Temple and Lehmann bounds for a power plus a logarithm in the p wave

In the continuum in three dimensions, H = −∇² + V(r) (ħ = 1, mass ½), with V(r) = r + 0.2 ln r. Bound the lowest level E with ℓ = 1, using N-term polynomials in r times r² e^(−r) or in r² times r² e^(−0.25r²) as reduced radial functions. Errors are relative to the kinetic energy.

Bounds are rounded outwards (lower ones down, upper ones up), and Temple's parameter ρ is rounded down. Errors and the gap come from the printed numbers.

Temple's bound, E ≥ ⟨H⟩ − σ²/(ρ − ⟨H⟩) with σ² = ⟨H²⟩ − ⟨H⟩², follows from (H − E)(H − ρ) ≥ 0. It needs a ρ above ⟨H⟩ and no higher than the rest of this sector's spectrum. Interval arithmetic shows V + 2/r² ≥ 7.9098 + 0.06934725/sinh²(0.21r) − 6.769791 sech²(0.21r). That Pöschl–Teller potential, a constant plus α²s(s − 1)/sinh²(αr) − α²b(b + 1) sech²(αr) with α = 0.21, s = 1.85 and b = 11.9, adds −α²(b − s − 2n)² to that constant for n nodes. It therefore has its second level at 7.9098 − (0.21·8.05)² ≈ 5.052, so take ρ = 5.05. For reference, node counting gives 3.5068726 < E < 3.5068727, with a kinetic energy near 1.19. The tables give the N-term Ritz upper bound, that state's variance and Temple bound, and Lehmann's lower bound. Brackets give errors from the middle of the node count's interval.

For u = r² e^(−r), Hu/u = 4/r − 1 + r + 0.2 ln r. ⟨1/r⟩ = 1/2 = 0.5, ⟨r⟩ = 5/2 = 2.5 and ⟨ln r⟩ ≈ 0.812970, so ⟨H⟩ ≈ 3.662594. The square is 16/r² − 8/r + 9 − 2r + r² + 0.04 ln²(r) + 1.6 ln(r)/r − 0.4 ln r + 0.4r ln r, so ⟨H²⟩ ≈ 5.3333333 − 4.0000000 + 9.0000000 − 5.0000000 + 7.5000000 + 0.0352898 + 0.4503764 − 0.3251882 + 1.0129705 ≈ 14.006782 and σ² ≈ 0.59219. Temple subtracts 0.59219/1.3874 ≈ 0.4268.
With u normalized and ru added, the matrices of 1, H and H² are S ≈ [[1, 2.5], [2.5, 7.5]], H ≈ [[3.66259, 9.50649], [9.50649, 31.5195]] and G ≈ [[14.0068, 37.4641], [37.4641, 140.921]]. From the unrounded entries, Ritz's equation is λ² − 9.16519λ + 20.0558 ≈ 0. Lehmann's bound, the best Temple bound in the span, is the root below ρ of det(G − ρH − λ(H − ρS)), here λ² − 13.1208λ + 32.2116 ≈ 0.
N | Ritz | its σ² | its Temple bound | Lehmann
1 | 3.663 (13%) | 0.592 | 3.23 (23%) | 3.23 (23%)
2 | 3.611 (8.8%) | 0.768 | 3.07 (37%) | 3.26 (21%)
3 | 3.5575 (4.3%) | 0.280 | 3.36 (12%) | 3.476 (2.6%)
4 | 3.5139 (0.59%) | 0.0442 | 3.485 (1.8%) | 3.4974 (0.80%)
6 | 3.5092 (0.20%) | 0.03421 | 3.486 (1.8%) | 3.5035 (0.28%)
8 | 3.506953 (0.0068%) | 0.00124 | 3.50614 (0.062%) | 3.50649 (0.032%)
At N = 8 (0.3 s), the Ritz state's innermost 1% of probability carries 42% of σ², and its outermost 1% carries 42%.

For u = r² e^(−0.25r²), Hu/u = 2.5 + r − 0.25r² + 0.2 ln r. ⟨r⟩ = 8√2/(3√π) ≈ 2.12769216, ⟨r²⟩ = 5 and ⟨ln r⟩ ≈ 0.698151911, so ⟨H⟩ ≈ 3.5173225. The square is 6.25 + 5r − 0.25r² − 0.5r³ + 0.0625r⁴ + 0.04 ln²(r) + ln r + 0.4r ln r − 0.1r² ln r, so ⟨H²⟩ ≈ 6.25000000 + 10.63846081 − 1.25000000 − 6.38307649 + 2.18750000 + 0.02440022 + 0.69815191 + 0.68764096 − 0.44907596 ≈ 12.4040015 and σ² ≈ 0.032444. Temple subtracts 0.032444/1.5327 ≈ 0.02117.
Adding r²u gives S ≈ [[1, 5], [5, 35]], H ≈ [[3.51732, 17.4143], [17.4143, 138.166]] and G ≈ [[12.404, 60.611], [60.611, 567.611]]. From the unrounded entries, Ritz's equation is λ² − 8.712953λ + 18.27174 ≈ 0. Lehmann's is λ² − 9.781343λ + 21.97578 ≈ 0.
N | Ritz | its σ² | its Temple bound | Lehmann
1 | 3.518 (0.94%) | 0.0324 | 3.496 (0.91%) | 3.496 (0.91%)
2 | 3.5156 (0.73%) | 0.0315 | 3.495 (1.0%) | 3.496 (0.91%)
3 | 3.50737 (0.042%) | 0.00401 | 3.5047 (0.18%) | 3.5051 (0.15%)
4 | 3.50725 (0.032%) | 0.00314 | 3.5052 (0.14%) | 3.5052 (0.14%)
6 | 3.506930 (0.0048%) | 0.000793 | 3.50641 (0.039%) | 3.50643 (0.037%)
8 | 3.506889 (0.0014%) | 0.000312 | 3.50668 (0.016%) | 3.50669 (0.015%)
At N = 8 (1 s), the Ritz state's innermost 1% of probability carries 54% of σ², and its outermost 1% carries 8%.

With ρ = 5.05, the tables give at best 3.50669 ≤ E ≤ 3.506889, a gap of 0.017%.